Exactly solvable pieces for the SU(4) Heisenberg model on the martini lattice with the short diagonals of its nonagons, J = (1, 3/4, 2/3, 1)

SU(4) spins, each with four colours, sit on the infinite martini lattice with the short diagonals of its nonagons. Its 2D cell has four sites (A, B1 to B3), and B1(0,1) is B1 shifted by (0,1) cells. Each cell's 15 bonds form four symmetry classes:
class 1, J₁ = 1: B1–B2, B1–B3, B2–B3 (making triangles)
class 2, J₂ = 3/4: A–B1(0,1), A–B2(1,0), A–B3 (making three-arm stars)
class 3, J₃ = 2/3: B1–B2(1,−1), B1–B3(0,−1), B2–B3(−1,0) (short diagonals, making triangles)
class 4, J₄ = 1: A–B1, A–B1(1,0), A–B2, A–B2(0,1), A–B3(1,0), A–B3(0,1) (short diagonals, making a connected net)
H = Σ J Pᵢⱼ counts each bond once, and Pᵢⱼ swaps two sites' colours. Bound the ground-state energy per site, e.

Decimal bounds are rounded outwards (lower ones down, upper ones up). Gaps and percentages come from the printed numbers.

Let pₖ be the mean of ⟨P⟩ over class k. The classes have 3/4, 3/4, 3/4 and 3/2 bonds per site, so e = (3/4)p₁ + (9/16)p₂ + (1/2)p₃ + (3/2)p₄. An operator inequality on a small piece, averaged over its symmetry copies, constrains p₁, p₂, p₃ and p₄ in any state. Minimizing e under such constraints gives a lower bound. A piece's sites are numbered as listed. The sum C of all swaps within a set equals Σ (column − row) over the boxes of its Young diagram, which has at most four rows, and subsets' diagrams combine by the Littlewood–Richardson rule. Diagrams are given by row lengths, in the order of the C terms.

Single bonds allow −1 ≤ p₁, p₂, p₃, p₄ ≤ 1, so e ≥ −53/16, with the optimum p = (−1, −1, −1, −1).

Stars.
(a) On the five-arm star {B1, A, B2, B3, A(−1,0), A(0,−1)}, P₁₂+P₁₃+P₁₄+P₁₅+P₁₆ = C(1…6) − C(2…6) has minimum −3, at [2,2,1,1] [2,2,1] (C = −5, −2) and [3,1³] [3,1,1] (C = −3, 0), and next −2, for example at [3,2,1] [3,2] (C = 0, 2). Its bonds 1–3, 1–4 (class 1), 1–6 (class 2) and 1–2, 1–5 (class 4) give 2p₁ + p₂ + 2p₄ ≥ −3, which the last optimum's −5 violates.
(b) On the six-arm star {A, B1, B2, B1(1,0), B2(0,1), B3(1,0), B3(0,1)}, P₁₂+P₁₃+P₁₄+P₁₅+P₁₆+P₁₇ = C(1…7) − C(2…7) has minimum −3, at [2³,1] [2³] (C = −6, −3), [3,2,1,1] [3,2,1] (C = −3, 0) and [4,1³] [4,1,1] (C = 0, 3), and next −2. Its six bonds of class 4 give 6p₄ ≥ −3, which the last optimum's −6 violates.
(c) On the seven-arm star {B1, A, B2, B3, A(−1,0), A(0,−1), B3(0,−1), B2(1,−1)}, P₁₂+P₁₃+P₁₄+P₁₅+P₁₆+P₁₇+P₁₈ = C(1…8) − C(2…8) has minimum −3, at [3,2,2,1] [3,2,2] (C = −4, −1), [3,3,1,1] [3,3,1] (C = −2, 1), [4,2,1,1] [4,2,1] (C = 0, 3) and others, and next −2. Its bonds 1–3, 1–4 (class 1), 1–6 (class 2), 1–7, 1–8 (class 3) and 1–2, 1–5 (class 4) give 2p₁ + p₂ + 2p₃ + 2p₄ ≥ −3, which the last optimum's −7 violates.
(d) On the nine-arm star {A, B1, B2, B3, B1(1,0), B1(0,1), B2(1,0), B2(0,1), B3(1,0), B3(0,1)}, P₁₂+P₁₃+P₁₄+P₁₅+P₁₆+P₁₇+P₁₈+P₁₉+P₁,₁₀ = C(1…10) − C(2…10) has minimum −3, at [3³,1] [3³] (C = −3, 0), [4,3,2,1] [4,3,2] (C = 0, 3), [4,4,1,1] [4,4,1] (C = 3, 6) and others, and next −2. Its bonds 1–4, 1–6, 1–7 (class 2) and 1–2, 1–3, 1–5, 1–8, 1–9, 1–10 (class 4) give 3p₂ + 6p₄ ≥ −3, which the last optimum's −9 violates.
By (a), (b), (c) and (d), e = (1/8)(2p₁ + p₂ + 2p₄) + (1/16)(6p₄) + (1/4)(2p₁ + p₂ + 2p₃ + 2p₄) + (1/16)(3p₂ + 6p₄) ≥ −3/8 − 3/16 − 3/4 − 3/16 = −3/2, now at p = (−1, 0, 0, −1/2).

Simplices gain nothing, as p = (−1, 0, 0, −1/2) still satisfies all 7 inequalities kept for these pieces, which aren't listed here.

Complete multipartite pieces.
(e) On the complete bipartite graph of 2 + 3 sites {A, B3, B1, B2, B1(0,1)}, P₁₃+P₁₄+P₁₅+P₂₃+P₂₄+P₂₅ = C(1…5) − C(3…5) − C(1,2) has minimum −4, at [2,1³] [2,1] [1,1] (C = −5, 0, −1), and next −3, for example at [2,1³] [1³] [2] (C = −5, −3, 1). Its bonds 2–3, 2–4 (class 1), 1–5 (class 2), 2–5 (class 3) and 1–3, 1–4 (class 4) give 2p₁ + p₂ + p₃ + 2p₄ ≥ −4, which the last optimum's −3 satisfies.
They gain nothing, as p = (−1, 0, 0, −1/2) still satisfies all 12 inequalities kept for these pieces. The others aren't listed here.

Pieces with weighted inner bonds gain nothing, as p = (−1, 0, 0, −1/2) still satisfies all 303 inequalities kept for these pieces, which aren't listed here.

Trial states give upper bounds.
A group of n sites, antisymmetrized in n colours, has P = −1 inside. Between groups of n and m sites with s colours in common, ⟨P⟩ = s/(nm).
Colour {A, B1(1,0), B3(1,0)} with 1,2,3 and {B2} with 4, and repeat in every cell. Then p₁ = (−1 + 2 × 0)/3 = −1/3, p₂ = (0 + 2 × 1/3)/3 = 2/9, p₃ = (2 × 0 + 1/3)/3 = 1/9 and p₄ = (2 × (−1) + 2 × 0 + 2 × 1/3)/6 = −2/9, so e ≤ −29/72 < −0.4027.
Colour {A, B1, B2, B3} with 1,2,3,4, and repeat in every cell. Then p₁ = −1, p₂ = (−1 + 2 × 1/4)/3 = −1/6, p₃ = 1/4 and p₄ = (2 × (−1) + 4 × 1/4)/6 = −1/6, so e ≤ −31/32 = −0.96875.
Random colours have e = 53/64, and the second state gains 115/64 on that.

Each row keeps the pieces above it, except in the last column. Gaps run from the exact fractions above to the −31/32 of the second state, relative to that gain.
pieces added | inequalities kept for these pieces (the strongest for each left side) | e ≥ | gap | e ≥ from these and single bonds
single bonds | 8 | −3.3125 | 130% | −3.3125
stars | 40 | −1.5000 | 30% | −1.5000
simplices | 7 | −1.5000 | 30% | −3.3125
complete multipartite pieces | 12 | −1.5000 | 30% | −2.1875
pieces with weighted inner bonds | 303 | −1.5000 | 30% | −1.9125
The last column also rests on:
  2p₁ + p₂ + 3p₄ ≥ −4, from equal weights on the complete bipartite graph of 2 + 3 sites {B1, B2, A, B3, A(−1,0)}
  2p₁ + 2p₂ + 2p₃ + 2p₄ ≥ −4, from equal weights on the complete bipartite graph of 2 + 4 sites {A, B3, B1, B2, B1(0,1), B2(1,0)}
  4p₁ + p₂ + 2p₃ + 4p₄ ≥ −7, from weights 2 (1–3, 1–4, 1–5, 2–3, 2–4, 2–5) and −1 (1–2) on the 5-site piece {A, B3, B1, B2, B1(0,1)}
  3p₁ + 2p₂ + 8p₄ ≥ −7, from weights 2 (4–5, 4–6) and 1 (1–2, 1–3, 1–4, 1–5, 1–6, 2–3, 2–4, 2–5, 2–6) on the 6-site piece {B1, B2, A, B3, A(−1,0), A(0,−1)}
  6p₁ + 9p₂ + 18p₄ ≥ −15, from weights 3 (1–4, 1–5, 1–6, 2–4, 2–5, 2–6, 3–4, 3–5, 3–6) and 2 (4–5, 4–6, 5–6) on the 6-site piece {A, A(1,0), A(1,−1), B1(1,0), B2(1,0), B3(1,0)}
  for complete multipartite pieces, e = (11/16)p₄ + (1/8)(2p₁ + p₂ + p₃ + 2p₄) + (1/16)(2p₁ + p₂ + 3p₄) + (3/16)(2p₁ + 2p₂ + 2p₃ + 2p₄) ≥ −11/16 − 1/2 − 1/4 − 3/4 = −35/16
  for pieces with weighted inner bonds, e = (13/40)p₃ + (7/80)(4p₁ + p₂ + 2p₃ + 4p₄) + (1/20)(3p₁ + 2p₂ + 8p₄) + (1/24)(6p₁ + 9p₂ + 18p₄) ≥ −13/40 − 49/80 − 7/20 − 5/8 = −153/80
Of the inequalities kept in all rows together, 352 aren't printed above, as no bound in the table needs them.

So −1.5000 ≤ e ≤ −0.9687. The second state leaves slack 1/2 in (a), 2 in (b), 1 in (c) and 3/2 in (d). Multiplied by 1/8, 1/16, 1/4 and 1/16, that is 11.8%, 23.5%, 47.1% and 17.6% of the gap of 17/32. With e ≤ −31/32, single bonds and the lettered inequalities force p₁ ≤ 0.375; −0.500 ≤ p₄ ≤ 0.344.

Varying J₃ alone needs no new inequality. The bound is then a broken line:
J₃ | optimal p | e ≥
0 to 1 | (−1, 0, 0, −1/2) | −3/2
1 to 2 | (0, 0, −1, −1/2) | −3/4 − (3/4)J₃